A ring of 23 squares around 1/4 of a flux quantum

· · A B C · ·
· · D E F · ·
· G H ○ I J ·
· K L ○ ○ M ·
· N ○ ○ O P Q
R S T U V W ·

A flux f = 1/4 threads the hole ○, and the lettered unit squares are field-free, with Neumann walls. Bound the lowest eigenvalue λ₁ of the continuum magnetic Laplacian.

Bounds, including those on the difference between two levels, are rounded outwards (lower ones down, upper ones up). Gaps and that difference come from the printed bounds.

For an upper bound, let ψ have constant modulus, and let its phase change only across the strips from the hole to the outside: M, N, T and U of length 1; BE, GH, IJ, KL and OV of length 2; CFI and OPQ of length 3; ADHL of length 4. They cross at right angles in H, I, L and O, and add like resistors, to Σ1/length = 89/12, so λ₁ ≤ (π/2)²/(23×89/12) ≤ 0.0145.

From below, split ψ into its means on the squares and a remainder, which costs at least π². That gives 1/λ₁ ≤ 1/a + 1/π², where a is the lowest level of the squares' graph Laplacian, with the phase π/2 on ST. Less 0.008, that matrix has these Gaussian pivots:

square | neighbours | diagonal | pivot
A | B D | 1.992 | 1.992
B | A C E | 2.992 | 2.490
C | B F | 1.992 | 1.590
D | A E H | 2.992 | 2.363
E | B D F | 2.992 | 1.825
F | C E I | 2.992 | 1.402
G | H K | 1.992 | 1.992
H | D G L | 2.992 | 1.777
I | F J | 1.992 | 1.224
J | I M | 1.992 | 1.175
K | G L N | 2.992 | 2.337
L | H K | 1.992 | 0.659
M | J P | 1.992 | 1.103
N | K S | 1.992 | 1.069
O | P V | 1.992 | 1.992
P | M O Q W | 3.992 | 2.564
Q | P | 0.992 | 0.602
R | S | 0.992 | 0.992
S | N R T | 2.992 | 1.037
T | S U | 1.992 | 1.028
U | T V | 1.992 | 1.019
V | O U W | 2.992 | 1.342
W | P V | 1.992 | 2.3×10⁻⁵

All 23 are positive, so a > 0.008 and λ₁ ≥ 0.00799. On Crouzeix–Raviart triangles of diameter h:

h | edges | Liu's bound | linear Ritz | gap/Ritz | time
1 | 157 | 0.0090 | 0.0116 | 22% | 20 ms
1/2 | 590 | 0.0096 | 0.0107 | 10% | 40 ms
1/4 | 2284 | 0.00990 | 0.01031 | 4.0% | 70 ms
1/8 | 8984 | 0.01002 | 0.01019 | 1.7% | 0.3 s

Given Liu's bound on a higher level, Lehmann–Goerisch with quartic elements encloses two.

f | graph bound | given | λ₁ | λ₂ | strips' bound
1/12 | 0.000892 | λ₃ ≥ 0.185 | 0.001129 to 0.001130 | 0.1252 to 0.1254 | π²/6141 ≤ 0.00161
1/6 | 0.00355 | λ₃ ≥ 0.205 | 0.004507 to 0.004508 | 0.1073 to 0.1074 | 4π²/6141 ≤ 0.00643
1/4 | 0.00799 | λ₃ ≥ 0.227 | 0.01010 to 0.01011 | 0.08878 to 0.08880 | 3π²/2047 ≤ 0.0145
1/3 | 0.0140 | λ₃ ≥ 0.247 | 0.01782 to 0.01783 | 0.07134 to 0.07136 | 16π²/6141 ≤ 0.0258
5/12 | 0.0217 | λ₃ ≥ 0.261 | 0.02739 to 0.02740 | 0.05582 to 0.05583 | 25π²/6141 ≤ 0.0402
1/2 | 0.0289 | λ₃ ≥ 0.267 | 0.03526 to 0.03527 | 0.04594 to 0.04596 | 12π²/2047 ≤ 0.0579

At f = 1/2 they avoid crossing by 0.0106 to 0.0107, and the lower quartic state has these probabilities, in percent and uncertified:

  ·   · 8.3 8.3 8.2   ·   ·
  ·   · 7.7 7.8 7.5   ·   ·
  · 6.0 6.5   ○ 6.4 5.2   ·
  · 4.8 5.5   ○   ○ 3.6   ·
  · 2.8   ○   ○ 1.4 2.1 2.3
1.6 1.3 0.3 0.1 0.8 1.5   ·